Weighted Anderson clusters for the spin-½ Heisenberg comb on a J₁–J₂ backbone

Each cell n ∈ ℤ has spins aₙ and bₙ of length ½ (ħ = 1), and

H = Σₙ [aₙ·aₙ₊₁ + 2 aₙ·bₙ + aₙ·aₙ₊₂].

Bound the ground-state energy per cell, e, by sharing each coupling among its copies in a finite cluster, equally and then optimally.

Gaps come from the printed, rounded bounds.

If the translates of K add up to H, then e is at least K's lowest level. All bounds are verified and rounded outwards. On the consecutive sites a₁, b₁, a₂, b₂, a₃ (written a₁…a₃), equal shares give

K = (1/2) (a₁·a₂ + a₂·a₃) + a₁·b₁ + a₂·b₂ + a₁·a₃.

The sectors of K begin at −1.7712 for total spin ½ (5 multiplets), −0.737 for 3/2 (4) and 1 for 5/2 (1). So e ≥ −1.772.

The lowest multiplet has ⟨a₁·a₂⟩ = −0.01 and ⟨a₂·a₃⟩ = −0.08; ⟨a₁·b₁⟩ = −0.53 and ⟨a₂·b₂⟩ = −0.73. To first order, moving part of a positive coupling to a copy with a higher mean raises the level. Optimizing and rounding gives

K = 0.8 a₁·a₂ + 0.2 a₂·a₃ + 2 a₁·b₁ + a₁·a₃.

For total spin 3/2, with a₁ + b₁, a₁ + b₁ + a₂ and a₁ + b₁ + a₂ + b₂ of lengths (0, ½, 1), (1, ½, 1), (1, 3/2, 1) or (1, 3/2, 2), the matrix is [[−29/20, −17√3/60, −√6/24, −√10/8], [−17√3/60, 1/4, −√2/40, −√30/40], [−√6/24, −√2/40, 19/20, −√15/20], [−√10/8, −√30/40, −√15/20, 1/4]]. The sectors of K begin at −1.6803 for total spin ½, −1.6803 for 3/2 and 1 for 5/2. The lowest is a root of 100λ³ + 100λ² − 103λ + 19. So e ≥ −1.681. These shares leave b₂ out altogether. This cluster's −1.672 in the table below uses the shares before rounding.

Matrix-product states of bond dimension χ give e ≤ −1.516 (χ = 2), −1.554 (χ = 4), −1.5842 (χ = 8) and −1.5859 (χ = 16 to 48). For 12 of the 19 clusters tried, picked by their results, the table has the lower bound with equal shares, that level's total spin, and the bound with optimized shares. A gap is the distance to −1.5859 as a fraction of |e| ≈ 1.5859.

cluster | spins | states | equal shares | total spin | gap | optimized | gap | time
a₁…a₃ | 5 | 32 | −1.772 | ½ | 12% | −1.672 | 5.4% | 0.02 s
a₁…b₃ | 6 | 64 | −1.715 | 0 | 8.1% | −1.672 | 5.4% | 0.02 s
a₁…a₄ | 7 | 128 | −1.672 | ½ | 5.4% | −1.647 | 3.9% | 0.05 s
a₁…b₄ | 8 | 256 | −1.654 | 0 | 4.3% | −1.647 | 3.9% | 0.1 s
a₁…a₅ | 9 | 512 | −1.639 | ½ | 3.3% | −1.599 | 0.83% | 0.2 s
a₁…b₅ | 10 | 1024 | −1.630 | 0 | 2.8% | −1.599 | 0.83% | 0.4 s
a₁…a₆ | 11 | 2048 | −1.625 | ½ | 2.5% | −1.5937 | 0.49% | 0.7 s
a₁…b₆ | 12 | 4096 | −1.619 | 0 | 2.1% | −1.5937 | 0.49% | 6 s
a₁…a₇ | 13 | 8192 | −1.617 | ½ | 2.0% | −1.5891 | 0.20% | 2 s
b₁…b₇ | 13 | 8192 | −1.619 | ½ | 2.1% | −1.5937 | 0.49% | 6 s
a₁…b₇ | 14 | 16384 | −1.613 | 0 | 1.7% | −1.5892 (unconverged) | 0.21% | 11 s
b₁…a₈ | 14 | 16384 | −1.617 | degenerate | 2.0% | −1.5891 | 0.20% | 12 s

So −1.5891 ≤ e ≤ −1.5859. The lower bound comes from the row a₁…a₇, by a separate certificate that is not printed. Optimized, a₁…a₅ already beats the −1.613 of 14 spins with equal shares. The cluster b₁…b₇, which cuts a₁·a₂, a₁·b₁, a₀·a₂, a₁·a₃ on the left and a₇·a₈, a₆·a₈, a₇·a₉ on the right, leaves an optimized gap of 0.0078, which is 2.4 times the 0.0032 of a₁…a₇, which cuts a₀·a₁, a₋₁·a₁, a₀·a₂ on the left and a₇·a₈, a₇·b₇, a₆·a₈, a₇·a₉ on the right. On a₁…a₆ optimizing gains 0.0313. With the rest kept equal, reweighting aₙ·aₙ₊₁ and aₙ·aₙ₊₂ alone recovers 41% of the unrounded gain; aₙ·bₙ alone, 28% (separate gains need not add up).

On a₁…a₇, the rounded shares below, listed from left to right, prove e ≥ −1.5898. This cluster's −1.5891 in the table above uses the shares before rounding. At the optimum, some state of the lowest level gives all copies of a term one mean. The means are uncertified.

term | copies' means at equal shares | new shares | common mean at the optimum | trial state
aₙ·aₙ₊₁ | −0.09, −0.06, −0.06, −0.08, −0.02, −0.17 | 0.03, 0.19, 0.29, 0.28, 0.18, 0.03 | −0.072 | −0.071
aₙ·bₙ | −0.72, −0.71, −0.70, −0.70, −0.65, −0.69 | 0.01, 0.04, 0.78, 0.39, 0.76, 0.02 | −0.708 | −0.712
aₙ·aₙ₊₂ | −0.12, −0.12, −0.11, −0.13, −0.24 | 0.19, 0.12, 0.39, 0.12, 0.18 | −0.102 | −0.092

Periodic rings have the uncertified energies per cell −1.5833 for 6 cells (above [−1.5891, −1.5859]), −1.5881 for 7 (inside) and −1.5860 for 8 (inside).

With coupling J on aₙ·aₙ₊₁ and aₙ·aₙ₊₂, the cluster a₁…a₃ has these rounded best shares. The upper bounds use χ ≤ 16.

J | equal-share bound | shares of aₙ·aₙ₊₁ | aₙ·bₙ | e ≥ | e ≤
0.25 | −1.517 | 0.235, 0.015 | 2, 0 | −1.5118 | −1.5057
0.5 | −1.570 | 0.44, 0.06 | 2, 0 | −1.546 | −1.522
1.5 | −2.057 | 1.1, 0.4 | 2, 0 | −1.877 | −1.682
2 | −2.384 | 1.3, 0.7 | 2, 0 | −2.107 | −1.805